The occupation of 14a in methylhydrazine from energy bounds alone

Methylhydrazine, CH₆N₂, has the SMILES CNN, whose order numbers its heavy atoms. The conformer taken has these (x, y, z) in Å: C1 (0.04, −0.15, −1.04), N2 (0.06, 0.67, 0.17), N3 (−0.16, −0.23, 1.33), H on C1 (0.96, −0.73, −1.10), H on C1 (0.01, 0.52, −1.91), H on C1 (−0.82, −0.84, −1.08), H on N2 (−0.79, 1.23, 0.16), H on N3 (0.66, −0.85, 1.31), H on N3 (0.03, 0.37, 2.14). Ĥ is the Coulomb Hamiltonian of 8 electrons (18 more are frozen) in 7 orbitals: 10a² 11a² 12a² 13a² of Hartree–Fock (RHF) in cc-pVDZ, and the span of their 3 most occupied MP2 natural virtuals. Its rounded integrals define a finite-basis problem, not the continuum one. Energies are in mEh, with totals counted from E(RHF) = −150.212 Eh. The Fock levels are 10a −532, 11a −511 (40% on H), 12a −490 (46% on N3), 13a −347 (52% on N2), 14a 577 (48% on N2), 15a 805 and 16a 939. Percentages are uncertified weights of orbitals on atoms (all H together) and, below, of vectors in excitations i → a of the RHF determinant (only the largest are listed).

ψ is the lowest of 490 ¹A states (in C₁), and A is the occupation of 14a, the number of electrons in that orbital. Operators are projected on these states. Enclose ⟨A⟩ in ψ from the concavity of the lowest energy of Ĥ + λA, using a sharp floor under the second level and these trial states, found anew at each λ in fixed orbitals: Ritz vectors in the Hartree–Fock determinant's Krylov spaces. Bounds are rounded outwards. Widths are taken from the printed bounds; other table entries, intermediate steps and diagnostics use unrounded values.

As exceptions, the worked example's bounds on ⟨A⟩, its δ, each λ* and ratios quoted in the text come from the printed numbers. The Ritz bound U is rounded up, and Temple's L down.

The RHF value is 0. A's spectrum lies between A₋ = 0 and A₊ = 2. With ψ as a trial state, the lowest ¹A level of Ĥ + λA obeys E₀(λ) ≤ E₀(0) + λ⟨A⟩. So ⟨A⟩ is enclosed by a Ritz bound U ≥ E₀(0) and Temple's L = E − σ²/(β − E) ≤ E₀(±λ), where E and σ are a trial state's mean energy and spread. β is the second level (at λ = 0, 97% 13a → 14a) rounded down, and is proved by an untimed Cholesky factorization after lifting the lowest state. λ is in mEh.

Krylov 4 (4 functions) has U = −26.284. At λ = 100, L = −25.3547 − 6.5727²/(602 + 25.3547) ≈ −25.424, so ⟨A⟩ ≥ (−25.424 + 26.284)/100 ≈ 0.0086. At λ = −100, L = −27.4241 − 10.927²/(402 + 27.4241) ≈ −27.703, so ⟨A⟩ ≤ (−26.284 + 27.703)/100 ≈ 0.0142.
λ | E | σ | β | L | ⟨A⟩
−500 | −37.779 | 52.8 | −2 | −115.789 | ≤ 0.1791
−200 | −28.869 | 15.0 | 301 | −29.553 | ≤ 0.0164
−100 | −27.424 | 10.9 | 402 | −27.703 | ≤ 0.0142
−50 | −26.823 | 9.46 | 452 | −27.011 | ≤ 0.0146
−20 | −26.493 | 8.72 | 482 | −26.643 | ≤ 0.0180
0 | −26.284 | 8.28 | 502 | −26.415 | –
20 | −26.084 | 7.87 | 522 | −26.197 | ≥ 0.0043
50 | −25.798 | 7.32 | 552 | −25.891 | ≥ 0.0078
100 | −25.355 | 6.57 | 602 | −25.424 | ≥ 0.0086
200 | −24.576 | 5.61 | 701 | −24.620 | ≥ 0.0083
500 | −22.829 | 5.43 | 801 | −22.866 | ≥ 0.0068

Summed over excited states, the uncertified curvature −E₀″(0) is χ = 2×0.0513²/1048 (84% 13a² → 14a²) + 2×0.0333²/1429 (31% 12a 13a → 14a 15a) + 2×0.0316²/1506 (33% 12a² → 14a²) + 2×0.0354²/1747 (21% 11a 13a → 14a 16a) + … ≈ 2.26×10⁻⁵. If the uncertainty δ = U − L(0) = 0.131 and χ stayed constant, ±λ would give a width of 2δ/λ + χλ, which is least, 0.0049, at λ* = √(0.262/(2.26×10⁻⁵)) ≈ 110. Of the actual 0.0056, rounding aside, about 45% comes from the errors of L, 41% from curvature and the rest from the error of U. Upper bounds E cannot replace L: doing so at λ = ±10 would claim [0.01012, 0.01033], and miss the true 0.01046.

For each trial space, trying round λ in a range set by λ*, the excitation gap and A's spread, and with the width in units of 0.0105, the distance from RHF's 0 to the uncertified true 0.0105:
trial | dimension | ms each | δ | λ* | best λ tried | lower | upper | width
RHF | 1 | <0.1 | 98 | 2900 | 5000, −200 | A₋ | 0.82 | 78
Krylov 2 | 2 | 0.3 | 3.4 | 550 | 500, −200 | 0.001 | 0.050 | 4.7
Krylov 4 | 4 | 0.6 | 0.13 | 110 | ±100 | 0.0086 | 0.0142 | 0.53
Krylov 6 | 6 | 0.8 | 0.013 | 34 | 50, −20 | 0.0097 | 0.0115 | 0.17
Krylov 8 | 8 | 1 | 0.0015 | 12 | ±10 | 0.01021 | 0.01074 | 0.050

From Krylov 4 to Krylov 8, δ shrinks 87-fold and the width 11-fold. The largest changes of occupation from RHF are 12a −0.006, 13a −0.014, 14a +0.010, 15a +0.010 and 16a +0.009 (uncertified).

Varying C1–N2 (moving its two sides rigidly), with new orbitals, Krylov 8 gives:
C1–N2 | RHF value | β − U | δ | λ | lower | upper
1.30 Å | 0 | 498 | 0.0022 | ±10 | 0.00987 | 0.01056
1.46 Å | 0 | 528 | 0.0015 | ±10 | 0.01021 | 0.01074
1.60 Å | 0 | 499 | 0.0059 | ±20 | 0.0171 | 0.0186
1.80 Å | 0 | 371 | 0.056 | ±20 | 0.0356 | 0.0442